Si–H stretches of 1,3-thiasiletane with 4 quanta

In 1,3-thiasiletane (SMILES C1[SiH2]CS1), in one puckered conformation, take 2 Si–H bonds that share their Si atom, namely those of the SiH₂ group, and no other motion. With Δrᵢ a bond's extension and Morse parameters a = (1.47, 1.48) Å⁻¹, let xᵢ = aᵢΔrᵢ ∈ ℝ, pᵢ = −i∂/∂xᵢ and yᵢ = 1 − exp(−xᵢ). Masses, angles and B3LYP/def2-SVP force constants, rounded, give in cm⁻¹

H = 37.4p₁² + 38p₂² − 0.84p₁p₂ + 33200y₁² + 32200y₂² + 500y₁y₂.

With eigenvalues E₀ ≤ E₁ ≤ … counted by multiplicity, enclose the cluster E₁₀ to E₁₄, in which the bonds share 4 quanta. All claims are about this model, not about experiment.

Bounds, including derived ones and the highest Ritz value, are rounded outwards (lower ones down, upper ones up), and the fraction paid for each cross term is rounded up. Percentages come from the printed numbers.

Uncoupled, the Morse levels are 2228.614(v + ½) − 37.4(v + ½)² for bond 1 and 2212.329(v + ½) − 38(v + ½)² for bond 2. In products of those states the cluster's diagonal energies are 10369.4 for |40⟩; 10578.0 for |31⟩; 10634.7 for |22⟩; 10539.4 for |13⟩; 10292.2 for |04⟩. Moving one quantum gives elements such as ⟨40|H|31⟩ = −6.8 and ⟨31|H|22⟩ = −8.3; for harmonic bonds 1 and 2 with a single quantum it would be −0.42·29.45 + 250/29.45 = −3.9, where 29.45 is the geometric mean of √(33200/37.4) and √(32200/38). The eigenvalues of this block are the usual local-mode estimate, and are not bounds.

To count levels, pay for each cross term out of its two squares (2|ab| ≤ a² + b²). That leaves 0.988 of the pᵢ² terms and 0.992 of the yᵢ² terms, so H is at least a sum of Morse oscillators with levels 2206.323(v + ½) − 36.9512(v + ½)² for bond 1 and 2190.201(v + ½) − 37.544(v + ½)² for bond 2. It gives E₁₀ ≥ 10189.5, which is 102 too low. But it has just 15 states with at most 4 quanta, and the lowest of the others, |05⟩, proves E₁₅ ≥ 12004.3.

That is 1367 above the highest Ritz value in those 15 products, 10636.99, so Temple's inequality, with that Ritz vector's variance, gives E₁₄ ≥ 10634.48. For the other levels it would divide by spacings inside the cluster. Lehmann's method needs only the outer gap: if (H − λ)(H − 12004.3) is negative on a j-dimensional space, then E_(15−j) > λ. The table gives the distance between Lehmann's and Ritz's bounds before rounding (but with their floating-point margins), for three levels and for the widest in the cluster, which is also given relative to the cluster's spread of 345.

quanta in the basis | functions | E₀ | E₁₀ | E₁₄ | widest | widest/spread | time
≤ 4 | 15 | 1.3×10⁻⁵ | 1.1 | 2.5 | 2.5 | 0.72% | 30 ms
≤ 6 | 28 | 1.9×10⁻⁷ | 0.16 | 0.29 | 0.32 | 0.093% | 30 ms
≤ 8 | 45 | 1.0×10⁻⁷ | 0.0030 | 0.0039 | 0.0046 | 0.0013% | 30 ms
≤ 10 | 66 | 1.2×10⁻⁷ | 9.8×10⁻⁵ | 7.8×10⁻⁵ | 0.00010 | 2.9×10⁻⁵% | 40 ms

The best enclosures are 2201.66877 ≤ E₀ ≤ 2201.66878 and the following. The last column is the Ritz state's weight on products with all quanta in one bond, uncertified.

level | enclosure | block's eigenvalue | which is | weight
E₁₀ | [10291.5726, 10291.5728] | 10292.050 | too high | 1.00
E₁₁ | [10368.6756, 10368.6758] | 10369.153 | too high | 1.00
E₁₂ | [10538.4155, 10538.4157] | 10538.886 | too high | 0.0008
E₁₃ | [10576.6346, 10576.6348] | 10577.107 | too high | 0.001
E₁₄ | [10636.1301, 10636.1302] | 10636.592 | too high | 7×10⁻⁶

The same calculation encloses the lower clusters. The lowest 2 levels of a cluster span [18.973, 18.974] with 1 quantum, [36.013, 36.014] with 2, [55.992, 55.993] with 3 and [77.102, 77.104] with 4. So for these Si–H bonds the span provably grows from 1 to 4 quanta.

Gaps and ratios use the printed bounds unless stated. Intermediate decimals and uncertified values are each rounded from full precision.